Flux 0 or π in the t–J model on the sawtooth chain

Spin-½ electrons move on an infinite one-dimensional lattice with sites A and B in each cell, and the operators c are projected so that no site is doubly occupied. Each cell's bonds, with the far end's cell offset in brackets, are of two types:
  α (base): A–A(1), with t = 1, J = 0.5
  β (teeth): A–B, B–A(1), with t = 1.4, J = 0.98
Coordination numbers are 4 for A, and 2 for B.

  H = Σ_bonds [−t T_ij + J(S_i·S_j − (1/4) n_i n_j)],

with T_ij = Σ_σ (c†_iσ c_jσ + h.c.), n_i = n_i↑ + n_i↓ and S_i the spin at i. In a second model t has the opposite sign on B–A(1), in every cell. Which has the lower ground-state energy per site e, at n = 1/6, 1/4, 1/2, 2/3 and 3/4 electrons per site?

Bounds are rounded outwards (lower ones down, upper ones up). Gaps come from the printed numbers.

Only the product of signs around a ring matters. The mean diagonal element of the k-th power of the matrix −t_ij sums closed walks of k steps. For k = 2 to 5 it is 4.92, −5.88, 41.7296 and −106.232 in the first model, and 4.92, 5.88, 41.7296 and 106.232 in the second, so rings of three sites tell them apart.

Lower bounds come from Anderson's argument. In a symmetry-averaged state equivalent terms have equal means, so one cell of H − μ Σ n_i has the same mean as any cluster operator h with the same total coefficient for each type of term. That mean is at least the lowest level of h over all particle numbers. In the second model the symmetries may change signs of c, so within a type a hopping on a reversed bond counts with a minus sign. The coefficients are optimized on the sites A0 B0 A1 B1 A2, and then on A0 B0 A1 B1 A2 B2 A3 B3 A4, in 3 s a point. Sites are named by position, so B1 is site B of cell 1. Upper bounds are from matrix-product states of bond dimension up to 56. The gap between the two is given relative to the energy that the upper bound gains over uncorrelated sites, filled at random.

For the first model at n = 1/2, with sites numbered from 1 as listed, the coefficients on five sites, at μ = −0.36, round to
  h = −(T_13 + T_35)/2 − 0.73(T_12 + T_45)/2 − 2.07(T_23 + T_34)/2 + 0.5(S_1·S_3 + S_3·S_5)/2 + 0.44(S_1·S_2 + S_4·S_5)/2 + 1.52(S_2·S_3 + S_3·S_4)/2 − 0.125(n_1 n_3 + n_3 n_5)/2 − 0.08(n_1 n_2 + n_4 n_5)/2 − 0.41(n_2 n_3 + n_3 n_4)/2 − 0.1(n_1 + n_5)/2 + 0.46 n_3 + 0.36(n_2 + n_4)/2.
With 0, 1, 2, … electrons the lowest levels are about 0.00, −1.53, −2.296, −2.297, −2.03, −0.74. The proved minimum gives e ≥ [−2.2969 − 0.36]/2 ≥ −1.3285. A separate certificate, not shown, has less rounded coefficients, and its own minimum over all particle numbers gives −1.3284.

For the second, the coefficients on five sites, at μ = −1.96, round to
  h = −0.486 T_13 − 0.514 T_35 − 0.674 T_12 + 0.687 T_23 − 0.725 T_34 + 0.714 T_45 + 0.25 S_1·S_3 + 0.25 S_3·S_5 + 0.491 S_1·S_2 + 0.489 S_2·S_3 + 0.49 S_3·S_4 + 0.49 S_4·S_5 − 0.061 n_1 n_3 − 0.064 n_3 n_5 − 0.121 n_1 n_2 − 0.125 n_2 n_3 − 0.123 n_3 n_4 − 0.121 n_4 n_5 + 0.477 n_1 + 0.977 n_3 + 0.506 n_5 + 0.953 n_2 + 1.007 n_4.
The levels are about 0.000, −0.024, −0.025, −0.024, 0.97, 2.47. The proved minimum gives e ≥ [−0.0246 − 1.96]/2 = −0.9923. A separate certificate with less rounded coefficients gives −0.9921.

The table's other lower bounds, including all those on 9 sites, come from separate certificates that are not shown. Unless stated otherwise, what follows uses the better lower bound in each row.
n | model | lower bound, 5 sites | lower bound, 9 sites | upper bound | uncorrelated sites | gap
1/6 | first | −0.6623 | −0.6311 | −0.6155 | −0.0085 | 2.6%
1/6 | second | −0.3334 | −0.3327 | −0.3324 | −0.0085 | 0.093%
1/4 | first | −0.9158 | −0.8811 | −0.8554 | −0.0192 | 3.1%
1/4 | second | −0.4985 | −0.4980 | −0.4976 | −0.0192 | 0.084%
1/2 | first | −1.3284 | −1.2657 | −1.2347 | −0.0769 | 2.7%
1/2 | second | −0.9921 | −0.9917 | −0.9915 | −0.0769 | 0.022%
2/3 | first | −1.3022 | −1.2640 | −1.2352 | −0.1367 | 2.6%
2/3 | second | −1.0731 | −1.0479 | −1.0375 | −0.1367 | 1.2%
3/4 | first | −1.2296 | −1.1952 | −1.1724 | −0.1730 | 2.3%
3/4 | second | −1.0477 | −1.0215 | −1.0115 | −0.1730 | 1.2%

The second energy minus the first lies, at
  n = 1/6: between −0.3327 + 0.6155 = 0.2828 and −0.3324 + 0.6311 = 0.2987, so the first model is lower.
  n = 1/4: between −0.4980 + 0.8554 = 0.3574 and −0.4976 + 0.8811 = 0.3835, so the first model is lower.
  n = 1/2: between −0.9917 + 1.2347 = 0.243 and −0.9915 + 1.2657 = 0.2742, so the first model is lower.
  n = 2/3: between −1.0479 + 1.2352 = 0.1873 and −1.0375 + 1.2640 = 0.2265, so the first model is lower.
  n = 3/4: between −1.0215 + 1.1724 = 0.1509 and −1.0115 + 1.1952 = 0.1837, so the first model is lower.
The 5-site bounds already decide n = 1/6, 1/4, 1/2, 2/3 and 3/4.